8 repelling beads joined by 9 springs into two beads bridged by strands of 2, 3 and 4 springs

Classical beads a to h move in three dimensions. Each of the springs ab, ae, ah, bc, cd, cf, de, fg, gh has the energy r²/2, and each of the 28 pairs of beads adds −ln r, r being their distance. Springs can cross. Enclose the lowest energy E₀.

Bounds are rounded outwards (lower ones down, upper ones up), the best c down, and energies in other dimensions up. Gaps come from the printed bounds.

For any w > 0, −ln r ≥ m(w) − wr²/2 with m = (1 + ln w)/2, and equality at w = 1/r². Giving each pair a weight w leaves Σ m(w) plus a quadratic form in the positions, with the matrix Ω = L − L(w), where L is the springs' graph Laplacian and L(w) that of the weights. So Ω ⪰ 0 proves E₀ ≥ Σ m(w).

Equal weights. The degrees are 3, 2, 3, 2, 2, 2, 2, 2, and det(λ − L) = λ(λ³ − 8λ² + 19λ − 13)(λ⁴ − 10λ³ + 33λ² − 41λ + 16). Its lowest nonzero root, 0.7369, must cover the eigenvalue 8w of L(w), so w = 0.09211 (rounded down) and E₀ ≥ −19.39.

Paths. There are 9, 12, 7 pairs at graph distances D = 1, 2, 3. Try w = c/D². By Cauchy–Schwarz a pair's r² is at most D times the sum of r² along a shortest path, so it loads each spring there by c/D, shared equally among such paths. The loads, divided by c, are
ah cf: 1 + 3/2 + (7/2)/3 = 3.6667
ae cd: 1 + 3/2 + 2/3 = 3.1667
ab bc: 1 + 3/2 + (3/2)/3 = 3
fg gh: 1 + 2/2 + (5/2)/3 = 2.8333
de: 1 + 2/2 + 2/3 = 2.6667
Loads up to 1 keep Ω ⪰ 0, so c ≈ 0.2727. The unrounded c gives m ≈ −0.1496, −0.8428, −1.2483 and E₀ ≥ −20.20. Testing Ω directly allows c = 0.3741, for −15.78.

Free weights. E is convex in the Gram matrix of the beads, so its minimum in 7 dimensions is easy to find, and its unrounded distances give the best w, here rounded down.
pairs | D | r | w | m
ab bc | 1 | 1.535 | 0.424 | 0.0710
ae cd | 1 | 1.862 | 0.288 | −0.1224
ah cf | 1 | 2.048 | 0.238 | −0.2177
de | 1 | 1.545 | 0.418 | 0.0639
fg gh | 1 | 1.671 | 0.358 | −0.0136
ac | 2 | 2.544 | 0.154 | −0.4354
ad ce | 2 | 2.719 | 0.135 | −0.5012
ag cg | 2 | 3.281 | 0.0929 | −0.6881
bd be | 2 | 2.215 | 0.203 | −0.2973
bf bh | 2 | 2.823 | 0.125 | −0.5397
df eh | 2 | 3.781 | 0.0699 | −0.8303
fh | 2 | 2.709 | 0.136 | −0.4976
af ch | 3 | 3.329 | 0.0902 | −0.7029
bg | 3 | 3.415 | 0.0857 | −0.7285
dg eg | 3 | 4.759 | 0.0441 | −1.0606
dh ef | 3 | 4.299 | 0.0541 | −0.9585
Ω has the diagonal 1.578, 0.41, 1.578, 0.788, 0.788, 0.929, 0.924, 0.929, and exact elimination finds only the positive pivots 1.58, 0.200, 0.212, 0.435, 0.009, 0.007, 0.006. So E₀ ≥ −13.321. Weights of 14 digits (<0.01 s) give −13.299307, and with the best of 150 descents in 3D,
−13.299307 ≤ E₀ ≤ −13.299306.

Relative to the spring energy, which the virial theorem fixes at 14, the gap is 44% with equal weights, 49% with paths, 18% with the best c and under 0.0001% with free weights. The relaxed optimum spans 3 dimensions (numerically), with Σx² = 21.5, 8.10, 1.49 along its principal axes. The best energies found in 1D (−8.6160) and in 2D (−13.1840) obey the same bound.